Two-sided bounds for a Dirac particle in a half-screened charge

In the continuum in three dimensions (ħ = c = 1, unit mass), the radial Dirac equations are G′ + κG/r = (1 + E − V)F and F′ − κF/r = (1 − E + V)G, with V = −0.3(1 + e^(−0.2r))/r. The less singular solution is taken at r = 0. Bound the lowest level above −1 for κ = −1 (1s1/2), κ = −2 (2p3/2) and κ = 1 (2p1/2). Errors are relative to the binding energy 1 − E.

Bounds are rounded outwards (lower ones down, upper ones up). Errors come from the printed numbers.

Eliminating F shows that Q = ∫[(G′ + κG/r)²/(1 + E − V) + (1 − E + V)G²] dr vanishes on an eigenfunction. Its denominator is positive for E > −1, as V ≤ 0. Completing the square with any guess y(r) for −F/G gives Q ≥ ∫(1 + y²)(L − E)G² dr, where L = V + (1 − y² + y′ − 2κy/r)/(1 + y²). So E ≥ inf L. Since Q falls as E rises, any G with Q < 0 at a trial energy under 1 puts a level below it (Talman's minimax). Averages are taken in G². From a simple start, and with coefficients from convex optimization, each step adds the term that does best and can be rounded and proved in interval arithmetic, with near ties going to the shorter formula. A few of the others, picked by rank, are compared with it, using unrounded and uncertified optima. The tables give L at a few radii, the lower bound's error, and the time to round and prove it. Errors are measured from the middle of a validated node count's interval.

Take κ = −1 (1s1/2). As V ≥ −0.6/r, E ≥ √(1 − 0.6²) ≥ 0.800 (32%).
1. With y = 1/3, L = V + (8/9 + 2/(3r))/(10/9) ≥ 0.8, tightest at r = ∞.
2. Adding e^(−0.1r) removes 99.6% of the error. That gain would be 99.7% as large with r/(10 + r) and 38% with r/√(0.25 + r²). With y = 0.2859 + 0.0475e^(−0.1r), y′ + 2y/r = 0.5718/r + 0.00475(20/r − 1)e^(−0.1r) and L ≥ 0.84884, tightest at r ≈ 1.3.
3. Adding 1/(10 + r) removes 94% of the error. That gain would be 95% as large with r/√(100 + r²) and 10% with r e^(−0.5r). With y = 0.28575 + 0.0266e^(−0.1r) + 0.21043/(10 + r), y′ + 2y/r = 0.5715/r + 0.00266(20/r − 1)e^(−0.1r) + 0.21043(20 + r)/(r(10 + r)²) and L ≥ 0.849015, tightest at r ≈ 1.0 and 4.2.
A node count gives 0.8490269 < E < 0.8490270.
step | L(0.3) | L(0.91) | L(2) | L(3.6) | L(7) | error | time
1 | 0.858 | 0.855 | 0.849 | 0.843 | 0.832 | 32% | 20 ms
2 | 0.84910 | 0.84886 | 0.84889 | 0.84920 | 0.85030 | 0.12% | 0.1 s
3 | 0.849131 | 0.849016 | 0.849022 | 0.849017 | 0.849068 | 0.0079% | 0.2 s
G = r e^(−0.69r) has ⟨V⟩ = −1138707/3120500 ≈ −0.364912 and ⟨0.69²/(1.8538 − V)⟩ ≈ 0.218603, whose sum is below −0.1462, so E ≤ 0.8538 (3.2%). G = r^0.79 e^(−0.575r) has ⟨V⟩ ≈ −0.38784176 and ⟨(0.21/r + 0.575)²/(1.849037 − V)⟩ ≈ 0.23687874, whose sum is below −0.150963, so E ≤ 0.849037 (0.0067%). The Schrödinger equation gives about 0.8676, rest mass included, which these bounds exclude even without the node count.

Take κ = −2 (2p3/2). As V ≥ −0.6/r, E ≥ √(1 − (0.6/2)²) ≥ 0.9539 (175%).
1. With y = 0.154, L = V + (0.976284 + 0.616/r)/1.023716 ≥ 0.9536, tightest at r = ∞.
2. Adding r/(10 + r) removes 99.7% of the error. That gain would be 99% as large with e^(−0.1r). With y = 0.156 − 0.0805r/(10 + r), y′ + 4y/r = 0.624/r − 0.161(25 + 2r)/(10 + r)² and L ≥ 0.983169, tightest at r ≈ 13.
3. Adding r/(400 + r²) removes 57% of the error. That gain would be 98% as large with r/√(100 + r²). With y = 0.1542 − 0.0626r/(10 + r) − 0.354r/(400 + r²), y′ + 4y/r = 0.6168/r − 0.1252(25 + 2r)/(10 + r)² − 0.354(2000 + 3r²)/(400 + r²)² and L ≥ 0.983215, tightest at r ≈ 2.3 and 11.
A node count gives 0.9832497 < E < 0.9832498.
step | L(2) | L(5.7) | L(10) | L(16) | L(30) | error | time
1 | 1.0040 | 0.9898 | 0.9798 | 0.9718 | 0.9637 | 177% | 20 ms
2 | 0.983608 | 0.983244 | 0.983200 | 0.983211 | 0.983989 | 0.48% | 90 ms
3 | 0.983223 | 0.983280 | 0.983218 | 0.983254 | 0.983331 | 0.21% | 0.3 s
G = r² e^(−0.24r) has ⟨V⟩ = −938313/20880250 ≈ −0.0449378 and ⟨0.24²/(1.98347 − V)⟩ ≈ 0.0284044, whose sum is below −0.01653, so E ≤ 0.98347 (1.3%). G = r^1.72 e^(−0.203r) has ⟨V⟩ ≈ −0.04433412 and ⟨(0.28/r + 0.203)²/(1.983275 − V)⟩ ≈ 0.02760858, whose sum is below −0.016725, so E ≤ 0.983275 (0.15%).

Take κ = 1 (2p1/2).
1. With y = −2.4 + 2.507r/(0.5 + r), y′ − 2y/r = 4.8/r − 5.014(1 + 4r)/(1 + 2r)² and L ≥ 0.9773, tightest at r ≈ 4.4 and ∞.
2. Adding r/(5 + r) removes 95% of the error. That gain would be 96% as large with 1/(20 + r). With y = −2.954 + 3.165r/(0.5 + r) − 0.1184r/(5 + r), y′ − 2y/r = 5.908/r − 6.33(1 + 4r)/(1 + 2r)² + 0.1184(5 + 2r)/(5 + r)² and L ≥ 0.98057, tightest at r ≈ 5.4 and 19.
3. Adding r/√(25 + r²) removes 84% of the error. That gain would be 98% as large with r e^(−0.2r). With y = −2.935 + 3.1347r/(0.5 + r) − 0.1285r/(5 + r) + 0.01802r/√(25 + r²), y′ − 2y/r = 5.87/r − 6.2694(1 + 4r)/(1 + 2r)² + 0.1285(5 + 2r)/(5 + r)² − 0.01802(25 + 2r²)/(25 + r²)^(3/2) and L ≥ 0.980704, tightest at r ≈ 3.7 and 12.
A node count gives 0.9807301 < E < 0.9807302.
step | L(2) | L(4.6) | L(8.6) | L(14) | L(20) | error | time
1 | 0.9951 | 0.9775 | 0.9792 | 0.9794 | 0.9789 | 18% | 0.2 s
2 | 0.98243 | 0.98061 | 0.98068 | 0.98064 | 0.98059 | 0.83% | 0.4 s
3 | 0.980728 | 0.980708 | 0.980715 | 0.980709 | 0.980815 | 0.14% | 0.5 s
G = r² e^(−0.27r) has ⟨V⟩ ≈ −0.0519843 and ⟨(3/r − 0.27)²/(1.98167 − V)⟩ ≈ 0.0336542, whose sum is below −0.01833, so E ≤ 0.98167 (4.9%). G = r^1.43 e^(−0.203r) has ⟨V⟩ ≈ −0.05613288 and ⟨(2.43/r − 0.203)²/(1.980754 − V)⟩ ≈ 0.03688611, whose sum is below −0.019246, so E ≤ 0.980754 (0.12%).

Without the node counts, the best bounds above put E(−2) − E(−1) between 0.134178 and 0.134260, and E(1) − E(−2) between −0.00258 and −0.00246, which fixes the sign of this spin–orbit splitting.